Which solvable potential comes closest to a potential that changes its power?

In the continuum in three dimensions, H = −∇² + V(r) (ħ = 1, mass ½), with V(r) = 0.5r arctan(r). With n radial nodes, bound the levels (n = 0, ℓ = 0), (n = 0, ℓ = 1), (n = 0, ℓ = 2) and (n = 1, ℓ = 1) by pointwise comparison with solvable potentials. Errors, in brackets, are relative to the kinetic energy.

Bounds are rounded outwards (lower ones down, upper ones up). Errors and the gap come from the printed numbers.

Let U be V plus the centrifugal term. If U − W ≥ c everywhere, min–max puts each level above c plus W's level, and U − W ≤ c puts it below. Each c is proved in interval arithmetic, for rounded parameters. Only some of the forms tried are listed. On each side the last is the best, leaving aside any that barely improves on a simpler one. Errors are measured from the middle of the node count's interval.

For n = 0, ℓ = 0, U = 0.5r arctan(r), and a validated node count gives 1.5600 < E < 1.5601, with a kinetic energy near 0.633.
- The Coulomb form, W = s(s − 1)/r² − b/r, has the level −b²/(2n + 2s)². With s = 1 and b = 1.43: W = −1.43/r and U − W ≥ 1.6866, tightest at r ≈ 1.4. Adding −(1.43/2)² ≈ −0.5112 gives E ≥ 1.175 (61%).
- The Pöschl–Teller form, W = α²s(s − 1)/sinh²(αr) − α²b(b + 1) sech²(αr), has the level −α²(b − s − 2n)² if b > s + 2n. With α = 0.32, s = 0.98 and b = 5.07: W = −0.00200704/sinh²(0.32r) − 3.15134976 sech²(0.32r) and U − W ≥ 3.2511, tightest at r ≈ 0.69 and 2.4. Adding −(0.32·4.09)² ≈ −1.7130 gives E ≥ 1.538 (3.5%).
- From below, the search found no gain from moving s away from 1 in the Coulomb form.
- The oscillator form, W = s(s − 1)/r² + b²r², has the level b(4n + 2s + 1). With s = 1 and b = 0.452: W = 0.204304r² and U − W ≤ 0.2955, tightest at r ≈ 1.8. Adding 0.452·3 ≈ 1.3560 gives E ≤ 1.652 (15%).
- From above, the search found no gain from moving s away from 1 in the oscillator form.
The gap is 18%. This is how far the two best curves lie from U:
r | 0.45 | 0.94 | 1.6 | 2.5 | 3.5
probability inside r | 2% | 15% | 48% | 84% | 98%
Pöschl–Teller, below | 0.027 | 0.008 | 0.016 | 0.001 | 0.108
oscillator, above | 0.242 | 0.121 | 0.009 | 0.085 | 0.536

For n = 0, ℓ = 1, U = 0.5r arctan(r) + 2/r², and a validated node count gives 2.3957 < E < 2.3958, with a kinetic energy near 0.935.
- Coulomb, with s = 2 and b = 3.65: W = 2/r² − 3.65/r and U − W ≥ 2.9176, tightest at r ≈ 2.2. Adding −(3.65/4)² ≈ −0.8327 gives E ≥ 2.084 (33%).
- Pöschl–Teller, with α = 0.22, s = 1.92 and b = 9.19: W = 0.08549376/sinh²(0.22r) − 4.53247124 sech²(0.22r) and U − W ≥ 4.9402, tightest at r ≈ 1.4 and 3.3. Adding −(0.22·7.27)² ≈ −2.5581 gives E ≥ 2.382 (1.5%).
- Oscillator, with s = 2 and b = 0.39: W = 2/r² + 0.1521r² and U − W ≤ 0.5374, tightest at r ≈ 2.5. Adding 0.39·5 ≈ 1.9500 gives E ≤ 2.488 (9.9%).
- The trigonometric Rosen–Morse form, W = s(s − 1)α²/sin²(αr) − bα cot(αr), has the level −b²/(2n + 2s)² + α²(n + s)² inside a wall at π/α. With α = 0.43, s = 2.65 and b = 4.1: W = 0.80847525/sin²(0.43r) − 1.763 cot(0.43r) and U − W ≤ 1.7326, tightest at r ≈ 1.5 and 3.3. Adding 1.1395² − (4.1/5.3)² ≈ 0.7000 gives E ≤ 2.433 (4.0%).

For n = 0, ℓ = 2, U = 0.5r arctan(r) + 6/r², and a validated node count gives 3.13726 < E < 3.13727, with a kinetic energy near 1.19.
- Coulomb, with s = 3 and b = 6.27: W = 6/r² − 6.27/r and U − W ≥ 3.957, tightest at r ≈ 2.8. Adding −(6.27/6)² ≈ −1.092 gives E ≥ 2.86 (23%).
- Pöschl–Teller, with α = 0.18, s = 2.88 and b = 12.5: W = 0.17542656/sinh²(0.18r) − 5.4675 sech²(0.18r) and U − W ≥ 6.12609, tightest at r ≈ 1.9 and 3.8. Adding −(0.18·9.62)² ≈ −2.99844 gives E ≥ 3.1276 (0.81%).
- Oscillator, with s = 3 and b = 0.35: W = 6/r² + 0.1225r² and U − W ≤ 0.7744, tightest at r ≈ 3.2. Adding 0.35·7 ≈ 2.4500 gives E ≤ 3.225 (7.4%).
- Trigonometric Rosen–Morse, with α = 0.33, s = 3.92 and b = 7.06: W = 1.24651296/sin²(0.33r) − 2.3298 cot(0.33r) and U − W ≤ 2.2953, tightest at r ≈ 2.1 and 4.0. Adding 1.2936² − (7.06/7.84)² ≈ 0.8625 gives E ≤ 3.158 (1.7%).

For n = 1, ℓ = 1, U = 0.5r arctan(r) + 2/r², and a validated node count gives 3.6839 < E < 3.6840, with a kinetic energy near 1.37.
- Coulomb, with s = 2 and b = 6.28: W = 2/r² − 6.28/r and U − W ≥ 3.961, tightest at r ≈ 2.9. Adding −(6.28/6)² ≈ −1.096 gives E ≥ 2.86 (60%).
- Pöschl–Teller, with α = 0.17, s = 1.88 and b = 14.1: W = 0.04781216/sinh²(0.17r) − 6.153099 sech²(0.17r) and U − W ≥ 6.6729, tightest at r ≈ 1.4 and 4.7. Adding −(0.17·10.22)² ≈ −3.0186 gives E ≥ 3.654 (2.2%).
- Oscillator, with s = 2 and b = 0.323: W = 2/r² + 0.104329r² and U − W ≤ 0.99, tightest at r ≈ 3.7. Adding 0.323·9 ≈ 2.907 gives E ≤ 3.90 (16%).
- Trigonometric Rosen–Morse, with α = 0.36, s = 2.82 and b = 5.43: W = 0.66515904/sin²(0.36r) − 1.9548 cot(0.36r) and U − W ≤ 2.3791, tightest at r ≈ 1.4 and 4.6. Adding 1.3752² − (5.43/7.64)² ≈ 1.3860 gives E ≤ 3.766 (6.0%).

By these comparisons, the step from (n = 0, ℓ = 2) up to (n = 1, ℓ = 1) is between 0.49 and 0.64, which proves their order.